Sum-rule bounds on the π polarizability of the indenyl anion

The indenyl anion, C₉H₇⁻, has the SMILES c1ccc2[cH-]ccc2c1, whose order numbers its heavy atoms. It is held planar, with these (y, z) in Å and their images under y → −y: C1 (0.71, −2.12), C3 (−1.42, −0.92), C4 (−0.73, 0.32), C5 (−1.16, 1.67), C6 (0, 2.48). Hydrogens lie on the outer bisectors, with C–H = 1.09 Å. Ĥ is the Coulomb Hamiltonian of 10 π electrons (52 more are frozen) in 9 orbitals: π₁² π₂² π₃² π₄² π₅² of Hartree–Fock (RHF) in 6-31G, and the 4 virtual π combinations closest to the STO-3G space. Its rounded integrals define a finite-basis problem, not the continuum one. Energies are in Eh, with totals counted from E(RHF) = −344.733 Eh. The Fock levels are π₁ −0.337 (18% each on C4 and C8), π₂ −0.248 (21% each on C1 and C2), π₃ −0.183 (25% each on C3 and C9), π₄ −0.084 (28% on C6), π₅ −0.048 (31% each on C5 and C7), π₆ 0.397 (28% each on C3 and C9), π₇ 0.456 (26% each on C1 and C2), π₈ 0.567 (32% on C6) and π₉ 0.661 (22% each on C4 and C8). Percentages are uncertified weights of orbitals on atoms and, below, of vectors in excitations i → a of the RHF determinant (only the largest are listed).

ψ is the lowest of 2676 ¹A₁ states (in C₂v). An excited state n, at ω above it, has strength s = |⟨n|Z|ψ⟩|², where Z sums the electrons' coordinates. Bound α_zz = 2Σs/ω, and likewise α_yy, in atomic units, from the sums m_k = Σsωᵏ, which are expectation values in ψ, and a sharp floor under ω. Bounds are rounded outwards. Widths are taken from the printed bounds; other table entries, intermediate steps and diagnostics use unrounded values.

Z takes ψ into 2675 excited ¹A₁ states, as 42% π₄ → π₆ and 37% π₅ → π₇. The lowest (47% π₄ → π₆) has ω ≥ Δ = 0.241. Both ψ and Δ come from an untimed diagonalization, and are then verified. The sums are m₀ = 10.3349, m₁ = 3.72362, m₂ = 1.43285 and m₃ = 0.610322. Putting every ω at Δ gives Unsöld's α_zz ≤ 2m₀/Δ = 20.670/0.241 ≈ 85.8. The mean is a₁ = m₁/m₀ = 0.36030, so by convexity α_zz ≥ 20.670/0.36030 ≈ 57.3. With the variance b₁² = m₂/m₀ − a₁² ≈ 0.00883, the worst case is a 2×2 matrix with elements a₁, b₁ and a* that has one level at Δ. That needs a* = 0.241 + 0.00883/(0.36030 − 0.241) ≈ 0.3150, so α_zz ≤ 20.670/(0.36030 − 0.00883/0.3150) ≈ 62.3. From m₃ the true element is a₂ ≈ 0.6708, and 20.670/(0.36030 − 0.00883/0.6708) ≈ 59.54 is a lower bound again. In general the sums through m_2k fix k Lanczos steps, and α_zz = 2m₀/(a₁ − b₁²/(a₂ − b₂²/…)). As the derivatives of 1/ω alternate in sign, this is too low when cut off after a_k (Gauss), and too high when closed by the a* that puts a pole at Δ (Radau):
k | a_k | b_k | a* | α_zz ≥ | ≤ | width/middle
1 | 0.3603 | 0.09396 | 0.3150 | 57.3 | 62.3 | 8.4%
2 | 0.6708 | 0.2731 | 0.4506 | 59.54 | 60.30 | 1.3%
3 | 0.9209 | 0.3664 | 0.5264 | 59.85 | 60.00 | 0.25%
4 | 1.124 | 0.4826 | 0.6304 | 59.909 | 59.944 | 0.058%
5 | 1.194 | 0.5757 | 0.8292 | 59.923 | 59.934 | 0.018%

The 5 steps take 34 ms. At k = 2, Gauss puts the rounded strengths 9.59 at 0.334 and 0.75 at 0.697, and Radau 1.93 at 0.241, 8.16 at 0.373 and 0.24 at 0.867. The uncertified spectrum's main lines are 5.66 at 0.310 (41% π₅ → π₇), 0.553 at 0.367 (36% π₄ → π₈) and 2.57 at 0.377 (23% π₅ → π₉). Radau's pole at Δ gives 27% of its bound, but the real level only 3.1% of α_zz. The upper side has 48% of the unrounded slack. The oscillator strengths sum to 2m₁ = 7.45, against 10 active electrons.

Y takes ψ into 2616 excited ¹B₂ states, as 28% π₄ → π₇, 20% π₅ → π₆ and 13% π₃ → π₈. The lowest (71% π₅ → π₆) has ω ≥ Δ = 0.219. Here m₀ = 6.509, so α_yy ≤ 13.02/0.219 ≈ 59.5, and then:
k | a_k | b_k | a* | α_yy ≥ | ≤ | width/middle
1 | 0.4216 | 0.1057 | 0.2742 | 30.8 | 34.2 | 10%
2 | 0.6212 | 0.3078 | 0.4920 | 32.25 | 32.92 | 2.1%
3 | 0.8463 | 0.3848 | 0.6369 | 32.57 | 32.74 | 0.52%
4 | 1.104 | 0.5159 | 0.7885 | 32.648 | 32.697 | 0.15%

By each table's last row, the difference α_zz − α_yy lies in [27.226, 27.286], and its sign is settled at k = 1. At a frequency ν < 0.241, 2/ω becomes 1/(ω − ν) + 1/(ω + ν). At k = 5, the ν² coefficient of α_zz lies in [546.7, 549.1], and α_zz(ν) in:
ν | k = 1 | k = 2 | k = 5
0.072 | [59.7, 66.3] | [62.3, 63.6] | [62.908, 62.936]
0.14 | [67.5, 82.4] | [71.8, 75.7] | [73.19, 73.39]
0.22 | [91.4, 236.6] | [103, 164] | [111.2, 120.4]